A two-dimensional donor in a disc with a harmonic potential: hypervirial bounds

In effective atomic units, H = −½∇² − 1/r + 0.0002r² acts in the 2D continuum region r < 8, with ψ = 0 at r = 8. States go as e^(imφ). Use moments of the density to locate E, the lowest level with m = −2, and its force on the wall at r = R = 8, meaning −∂E/∂R at fixed potential. Levels are counted within that sector.

Bounds, including intermediate ones, are rounded outwards (lower ones down, upper ones up), and the e at which the search starts is rounded down. Gaps come from the printed numbers.

With r = 8x and e = 128E, u = √r × (radial function) obeys −u″ + Qu = eu, where Q = (15/4)/x² − 16/x + (1024/625)x². Let ∫u² dx = 1 and w = u′(1)². For g(0) = 0, the commutator with g∂ + ∂g gives ⟨Dg⟩ = g(1)w, where Dg = ½g‴ + 2(e − Q)g′ − Q′g. So
  g = x: w = 2e + 16⟨1/x⟩ − (4096/625)⟨x²⟩
  g = x²: w = 4e⟨x⟩ − (15/2)⟨1/x⟩ + 48 − (6144/625)⟨x³⟩
  g = x³: w = 6e⟨x²⟩ − 12 + 80⟨x⟩ − (8192/625)⟨x⁴⟩
  g = x⁴: w = 8e⟨x³⟩ − (21/2)⟨x⟩ + 112⟨x²⟩ − (2048/125)⟨x⁵⟩
  g = x⁵: w = 10e⟨x⁴⟩ + 144⟨x³⟩ − (12288/625)⟨x⁶⟩
  g = x⁶: w = 12e⟨x⁵⟩ + (45/2)⟨x³⟩ + 176⟨x⁴⟩ − (14336/625)⟨x⁷⟩
  g = x⁷: w = 14e⟨x⁶⟩ + 60⟨x⁴⟩ + 208⟨x⁵⟩ − (16384/625)⟨x⁸⟩
  g = x⁸: w = 16e⟨x⁷⟩ + (231/2)⟨x⁵⟩ + 240⟨x⁶⟩ − (18432/625)⟨x⁹⟩
If Dg > 0 inside and g(1) ≤ 0, the two sides have opposite signs, so no level has that e. Dg is linear in e, so checking two energies excludes all between. The windows below are placed knowing the levels, from local-energy bounds.

The term 0.0002r² is at least 0. Removing the wall at r = 8 lowers every level, to the Coulomb level n = 2 + 1/2 = 5/2, so E ≥ −1²/(2·2.5²) = −0.08000. The search therefore starts at e = −11.

g = x + x² − 16x³ + 30x⁴ − 22x⁵ + 6x⁶ has g(1) = 0 and
  x·Dg = e(2x + 4x² − 96x³ + 240x⁴ − 220x⁵ + 72x⁶) + 17/2 + 240x − 1595x² + (2095904/625)x³ − (1901769/625)x⁴ + (791072/625)x⁵ − (12288/25)x⁶ + (270336/625)x⁷ − (86016/625)x⁸.
At e = −11 that is 17/2 + 218x − 1639x² + (2755904/625)x³ − (3551769/625)x⁴ + (2303572/625)x⁵ − (32088/25)x⁶ + (270336/625)x⁷ − (86016/625)x⁸, which stays above 1.6 on 0 < x < 1, coming closest near x = 0.54.
At e = −9 that is 17/2 + 222x − 1631x² + (2635904/625)x³ − (3251769/625)x⁴ + (2028572/625)x⁵ − (28488/25)x⁶ + (270336/625)x⁷ − (86016/625)x⁸, which stays above 0.048 on 0 < x < 1, coming closest near x = 0.55.
This excludes −11 ≤ e ≤ −9.

g = x − 4x² + 56x³ − 223x⁴ + 353x⁵ − 250x⁶ + 67x⁷ has g(1) = 0 and
  x·Dg = e(2x − 16x² + 336x³ − 1784x⁴ + 3530x⁵ − 3000x⁶ + 938x⁷) + 46 − 864x + (13643/2)x² − (15614096/625)x³ + (28278951/625)x⁴ − (25446252/625)x⁵ + (2198704/125)x⁶ − (4337664/625)x⁷ + (28672/5)x⁸ − (1097728/625)x⁹.
At e = −9 that is 46 − 882x + (13931/2)x² − (17504096/625)x³ + (38313951/625)x⁴ − (45302502/625)x⁵ + (5573704/125)x⁶ − (9613914/625)x⁷ + (28672/5)x⁸ − (1097728/625)x⁹, which stays above 1.6 on 0 < x < 1, coming closest near x = 0.18.
At e = −5 that is 46 − 874x + (13803/2)x² − (16664096/625)x³ + (33853951/625)x⁴ − (36477502/625)x⁵ + (4073704/125)x⁶ − (7268914/625)x⁷ + (28672/5)x⁸ − (1097728/625)x⁹, which stays above 0.22 on 0 < x < 1, coming closest near x = 0.47.
This excludes −9 ≤ e ≤ −5.

g = x + 2x² − 91x³ + 282x⁴ − 1070x⁶ + 1689x⁷ − 1055x⁸ + 242x⁹ has g(1) = 0 and
  x·Dg = e(2x + 8x² − 546x³ + 2256x⁴ − 12840x⁶ + 23646x⁷ − 16880x⁸ + 4356x⁹) + 1 + 1188x − 10241x² + (19735904/625)x³ − (15059163/625)x⁴ − (53617028/625)x⁵ + (56209803/250)x⁶ − 206736x⁷ + (11295904/125)x⁸ − (27672576/625)x⁹ + (3889152/125)x¹⁰ − (991232/125)x¹¹.
At e = 7 that is 1 + 1202x − 10185x² + (17347154/625)x³ − (5189163/625)x⁴ − (53617028/625)x⁵ + (33739803/250)x⁶ − 41214x⁷ − (3474096/125)x⁸ − (8615076/625)x⁹ + (3889152/125)x¹⁰ − (991232/125)x¹¹, which stays above 0.49 on 0 < x < 1, coming closest near x = 0.60.
At e = 14 that is 1 + 1216x − 10129x² + (14958404/625)x³ + (4680837/625)x⁴ − (53617028/625)x⁵ + (11269803/250)x⁶ + 124308x⁷ − (18244096/125)x⁸ + (10442424/625)x⁹ + (3889152/125)x¹⁰ − (991232/125)x¹¹, which stays above 0.25 on 0 < x < 1, coming closest near x = 0.73.
This excludes 7 ≤ e ≤ 14.

Local-energy bounds show that the lowest level is the only one between e = −5 and 7, with the next Δ ≈ 38.1 higher. For each degree of g, linear programs extend chains of excluded windows inwards from those two values until the steps become small, each aimed part of the way to the known level and checked exactly. On what is left, any g with g(1) = 1 puts w between the extremes of Dg.
degree | new windows | e ≥ | e ≤ | gap/Δ | w ≥ | w ≤ | seconds
4 | 0 | −5 | 7 | 0.31 | 19 | 46 | 0.06
6 | 0 | −5 | 7 | 0.31 | 20 | 46 | 0.09
8 | 11 | −3.1 | −1.5 | 0.042 | 24.0 | 27.2 | 0.3
10 | 13 | −2.73 | −2.58 | 0.0039 | 24.78 | 25.07 | 0.5
12 | 16 | −2.6623 | −2.6555 | 1.8e-4 | 24.915 | 24.930 | 0.7
14 | 24 | −2.65850 | −2.65763 | 2.3e-5 | 24.9233 | 24.9251 | 1
The best of these give −0.0207696 ≤ E ≤ −0.0207627, and the force w/(2R³) = w/1024 lies between 0.0243391 and 0.0243410.

The eigenfunction has e ≈ −2.66, ⟨1/x⟩ ≈ 2.024, ⟨x⟩ ≈ 0.5497 and ⟨x²⟩ ≈ 0.3279 (uncertified), so the first relation reads w ≈ −5.32 + 32.38 − 2.15 ≈ 24.9.